H₅⁴⁺ as an irregular planar cluster: a lower bound from the local energy, built term by term

An electron moves around these fixed nuclei, with positions (x, y, z) in bohr:
  1: charge 1 at (−1.2, −2, 0)
  2: charge 1 at (3, −1.5, 0)
  3: charge 1 at (2.3, 1.6, 0)
  4: charge 1 at (−3.5, 0.2, 0)
  5: charge 1 at (−0.6, 1.7, 0)
E is the ground-state energy. In atomic units, without the constant repulsion between the nuclei, H = −∇²/2 + V, where V is the sum over the nuclei of −(charge)/(distance from the nucleus). Write Δ for ∇².
A variational calculation with many Gaussians gives E ≈ −1.7152 (computed). The task is to prove a lower bound without a basis set.

Terms that are alike share a coefficient, and are written as sums:
  Σ is over all the nuclei
  Σ_A is over nucleus 1
  Σ_B is over nucleus 2
  Σ_C is over nucleus 3
  Σ_D is over nucleus 4
  Σ_F is over nucleus 5
  Σ_K is over the pair (3, 5), 2.9 apart
  Σ_L is over the pair (1, 4), 3.2 apart
  Σ_M is over the pair (2, 3), 3.2 apart
  Σ_O is over the pair (1, 5), 3.7 apart
  Σ_P is over the pair (1, 2), 4.2 apart
Inside a sum, a is the electron's distance from the first nucleus and b from the second. So |∇a| = 1 and Δa = 2/a, and c = ∇a·∇b is the cosine of the angle between the directions to the two nuclei. Also r² = x² + y² + z².

The local energy of φ = exp(−S) is
  W = Hφ/φ = V + ΔS/2 − |∇S|²/2.
For any state ψ, integration by parts gives ⟨ψ|H − W|ψ⟩ = ∫|∇ψ − ψ∇φ/φ|²/2 ≥ 0, so E ≥ inf W (Barta's inequality). Here S must be finite inside the region. It may have cusps, but no kink across a surface, which would add a delta function to W. W is concave in the coefficients of S, so optimizing them is a convex problem with one constraint for each configuration, and only a few constraints are active. Adding a multiple of f to S changes W at the rate Δf/2 − ∇S·∇f. It can raise the best bound by at most its coefficient times the sum of these rates, weighted by the active constraints' Lagrange multipliers. Limits are for ε → 0⁺. Where W diverges, the constraint is that its leading coefficient is not negative, and the rates are those of that coefficient. The rates use the printed coefficients. Multipliers and optimized values are only computed. The multipliers add up to 1, apart from those where W diverges, and negligible ones are left out. “Proved” means that W ≥ the bound was verified for all configurations by interval arithmetic on boxes, with 1/r as a coordinate far away, and with each pole bounded through its coefficient. Proved bounds are rounded down, and the gaps and their percentages come from the bounds and E as printed.

Start with S = α Σ_A(a) + β Σ_B(a) + γ Σ_C(a) + δ Σ_D(a) + η Σ_F(a), a product of orbitals on all the nuclei. W's poles at the nuclei must not be negative, so α ≥ 1, β ≥ 1, γ ≥ 1, δ ≥ 1 and η ≥ 1. But far away all the ∇a are parallel, so |∇S|² tends to at least 25, and the best bound is only −25/2. S needs each cusp only near its own nucleus.

Each new term comes from a scan of simple ones, with additive constants sized from the variational calculation. Every candidate in turn is added, with all the coefficients roughly optimized, and one is picked by how close its bound comes to the computed E, with a penalty for a long formula. The other candidates shown are sampled afterwards, favouring those that gain, but leaving out any that beat it or nearly tie. Pairs of the candidates shown are tried too, though some may be skipped. A pair is kept only if it looks clearly better than those tried that include the term picked and have no tiny coefficient. The search also tries dropping a term that it added earlier. These tries are reported only when they are adopted.

Round 1. About 360 candidates are tried for a term ζf, including these:
  f = Σ_K(1/(5 + ab)), Δf = Σ_K(−2a/(b(5 + ab)²) − 2b/(a(5 + ab)²) − 2c/(5 + ab)² + 2a²/(5 + ab)³ + 2b²/(5 + ab)³ + 4abc/(5 + ab)³).
  f = Σ_P(a/(5 + b)), Δf = Σ_P(2/(a(5 + b)) − 2a/(b(5 + b)²) − 2c/(5 + b)² + 2a/(5 + b)³).
  f = ln(Σ(exp(−0.8a))), for which, with m for the sum, ∇m = Σ((−0.8 exp(−0.8a))∇a), Δm = Σ((0.64 − 1.6/a) exp(−0.8a)) and Δf = Δm/m − |∇m|²/m².
  f = Σ_K(1/(2 + ab)), Δf = Σ_K(−2a/(b(2 + ab)²) − 2b/(a(2 + ab)²) − 2c/(2 + ab)² + 2a²/(2 + ab)³ + 2b²/(2 + ab)³ + 4abc/(2 + ab)³).
With all the coefficients optimized again:
  f | best ζ | bound
  Σ_K(1/(5 + ab)) | −17 | −6.40
  Σ_P(a/(5 + b)) | −17 | −7.92
  ln(Σ(exp(−0.8a))) | −1.4 | −1.80
  Σ_K(1/(2 + ab)) | −2.8 | −6.97
Keep ln(Σ(exp(−0.8a))), so that S = α Σ_A(a) + β Σ_B(a) + γ Σ_C(a) + δ Σ_D(a) + η Σ_F(a) + ζ ln(Σ(exp(−0.8a))).
With ζ = −1.42, η = 0.13, δ = 0.03, γ = 0.09, β = 0.004 and α = 0.07, E ≥ −1.802 is proved, which leaves a gap of 0.087 to the computed E.
At the optimum, the active constraints are:
  (1) (−0.3, 0.7, 0.8), 1.3 from nucleus 5: multiplier 0.614
  (2) (−1.02, 2.16, 0), 0.62 from nucleus 5: multiplier 0.25
  (3) (2.8, 1.6, 0), 0.50 from nucleus 3: multiplier 0.13
  (4) (−1.4, −2.4, 0), 0.45 from nucleus 1: multiplier 0.006

Round 2. About 340 candidates are tried for a term κf, including these:
  f = Σ_F(ln(2 + a)), Δf = Σ_F(2/(a(2 + a)) − 1/(2 + a)²).
  f = ln(Σ_A(exp(−a)) + Σ_B(exp(−a)) + Σ_C(exp(−a)) + Σ_D(exp(−a)) + 0.5 Σ_F(exp(−a))).
  f = 1/(5 + r²), Δf = 8r²/(5 + r²)³ − 6/(5 + r²)².
  f = Σ_O(1/(a² + b²)), Δf = Σ_O(−12/(a² + b²)² + 8a²/(a² + b²)³ + 8b²/(a² + b²)³ + 16abc/(a² + b²)³).
The rates are left out, because not all their weighted sums are reliable.
With all the coefficients optimized again:
  f | best κ | bound
  Σ_F(ln(2 + a)) | −0.52 | −1.791
  ln(Σ_A(exp(−a)) + Σ_B(exp(−a)) + Σ_C(exp(−a)) + Σ_D(exp(−a)) + 0.5 Σ_F(exp(−a))) | 0.68 | −1.770
  1/(5 + r²) | −0.21 | −1.800
  Σ_O(1/(a² + b²)) | no gain (meaning under about 1% of what is left to gain)
Keep ln(Σ_A(exp(−a)) + Σ_B(exp(−a)) + Σ_C(exp(−a)) + Σ_D(exp(−a)) + 0.5 Σ_F(exp(−a))), so that S = α Σ_A(a) + β Σ_B(a) + γ Σ_C(a) + δ Σ_D(a) + η Σ_F(a) + ζ ln(Σ(exp(−0.8a))) + κ ln(Σ_A(exp(−a)) + Σ_B(exp(−a)) + Σ_C(exp(−a)) + Σ_D(exp(−a)) + 0.5 Σ_F(exp(−a))).
With κ = 0.7, ζ = −2.43, η = 0.05, δ = 0.03, γ = 0.09, β = −0.004 and α = 0.05, E ≥ −1.773 is proved, which leaves a gap of 0.058.
At the optimum, the active constraints are:
  (1) (1.1, 0.7, 0.6), 1.6 from nucleus 3: multiplier 0.61
  (2) (−0.98, 2.24, 0), 0.66 from nucleus 5: multiplier 0.25
  (3) (−1.48, −2.53, 0), 0.60 from nucleus 1: multiplier 0.1
  (4) (2.9, 1.7, 0), 0.61 from nucleus 3: multiplier 0.04

Round 3. About 340 candidates are tried for a term νf, including these:
  f = ln(Σ(1/(3 + a))), for which, with m for the sum, ∇m = Σ((−1/(3 + a)²)∇a), Δm = Σ(2/(3 + a)³ − 2/(a(3 + a)²)) and Δf = Δm/m − |∇m|²/m².
  f = Σ_L(ln(2 + (a − b)²)), Δf = Σ_L(4(a − b)/(a(2 + (a − b)²)) − 4(a − b)/(b(2 + (a − b)²)) + 4(1 − c)/(2 + (a − b)²) + 8(a − b)²(c − 1)/(2 + (a − b)²)²).
  f = Σ_O(ln(a² + b²)), Δf = Σ_O(12/(a² + b²) − 4a²/(a² + b²)² − 4b²/(a² + b²)² − 8abc/(a² + b²)²).
  f = Σ_M(1/(a² + b²)), Δf = Σ_M(−12/(a² + b²)² + 8a²/(a² + b²)³ + 8b²/(a² + b²)³ + 16abc/(a² + b²)³).
  f = Σ_O(ln(a + b)), Δf = Σ_O(2/(a(a + b)) + 2/(b(a + b)) − 2(1 + c)/(a + b)²).
  f = Σ_M((a − b)⁴), Δf = Σ_M(8(a − b)³/a − 8(a − b)³/b + 24(1 − c)(a − b)²).
  f = Σ_K((a − b)⁴), Δf = Σ_K(8(a − b)³/a − 8(a − b)³/b + 24(1 − c)(a − b)²).
With all the coefficients optimized again:
  f | rates at (1), (2), (3), (4) | weighted sum | best ν | bound
  ln(Σ(1/(3 + a))) | −0.024, 0.051, 0.062, 0.058 | 0.0066 | 1.6 | −1.761
  Σ_L(ln(2 + (a − b)²)) | −0.13, −0.56, −0.48, −0.086 | −0.27 | −0.012 | −1.768
  Σ_O(ln(a² + b²)) | 0.16, −0.37, −0.50, −0.46 | −0.063 | no gain
  Σ_M(1/(a² + b²)) | −0.014, 0.012, 0.0083, 0.017 | −0.0040 | no gain
  Σ_O(ln(a + b)) | 0.050, −0.18, −0.24, −0.24 | −0.048 | −0.047 | −1.769
  Σ_M((a − b)⁴) | 20, −9.7, 0.045, 46 | 12 | 0.00025 | −1.768
  Σ_K((a − b)⁴) | 2.9, −39, 2.7, −130 | −13 | −0.00015 | −1.769
Keep ln(Σ(1/(3 + a))), so that S = α Σ_A(a) + β Σ_B(a) + γ Σ_C(a) + δ Σ_D(a) + η Σ_F(a) + ζ ln(Σ(exp(−0.8a))) + κ ln(Σ_A(exp(−a)) + Σ_B(exp(−a)) + Σ_C(exp(−a)) + Σ_D(exp(−a)) + 0.5 Σ_F(exp(−a))) + ν ln(Σ(1/(3 + a))).
With ν = 1.6, κ = 0.7, ζ = −2.605, η = 0.073, δ = 0.074, γ = 0.12, β = 0.04 and α = 0.086, E ≥ −1.762 is proved, which leaves a gap of 0.047.

So far, S = 0.086 Σ_A(a) + 0.04 Σ_B(a) + 0.12 Σ_C(a) + 0.074 Σ_D(a) + 0.073 Σ_F(a) − 2.605 ln(Σ(exp(−0.8a))) + 0.7 ln(Σ_A(exp(−a)) + Σ_B(exp(−a)) + Σ_C(exp(−a)) + Σ_D(exp(−a)) + 0.5 Σ_F(exp(−a))) + 1.6 ln(Σ(1/(3 + a)))
gives E ≥ −1.762. The gap is 2.7% of the binding energy, −E.

The search went further. Those steps are left out, as each gained little or was not proved, but they did lead to a better bound. The best one proved is E ≥ −1.757, which leaves a gap of 0.042, and comes from
  S = 0.075 Σ_A(a) + 0.031 Σ_B(a) + 0.104 Σ_C(a) + 0.065 Σ_D(a) + 0.073 Σ_F(a) − 3.174 ln(Σ(exp(−0.8a))) + 0.7 ln(Σ_A(exp(−a)) + Σ_B(exp(−a)) + Σ_C(exp(−a)) + Σ_D(exp(−a)) + 0.5 Σ_F(exp(−a))) + 1.7 ln(Σ(1/(3 + a))) + 0.4 ln(Σ_A(exp(−a)) + 1.5 Σ_B(exp(−a)) + Σ_C(exp(−a)) + Σ_D(exp(−a)) + Σ_F(exp(−a))).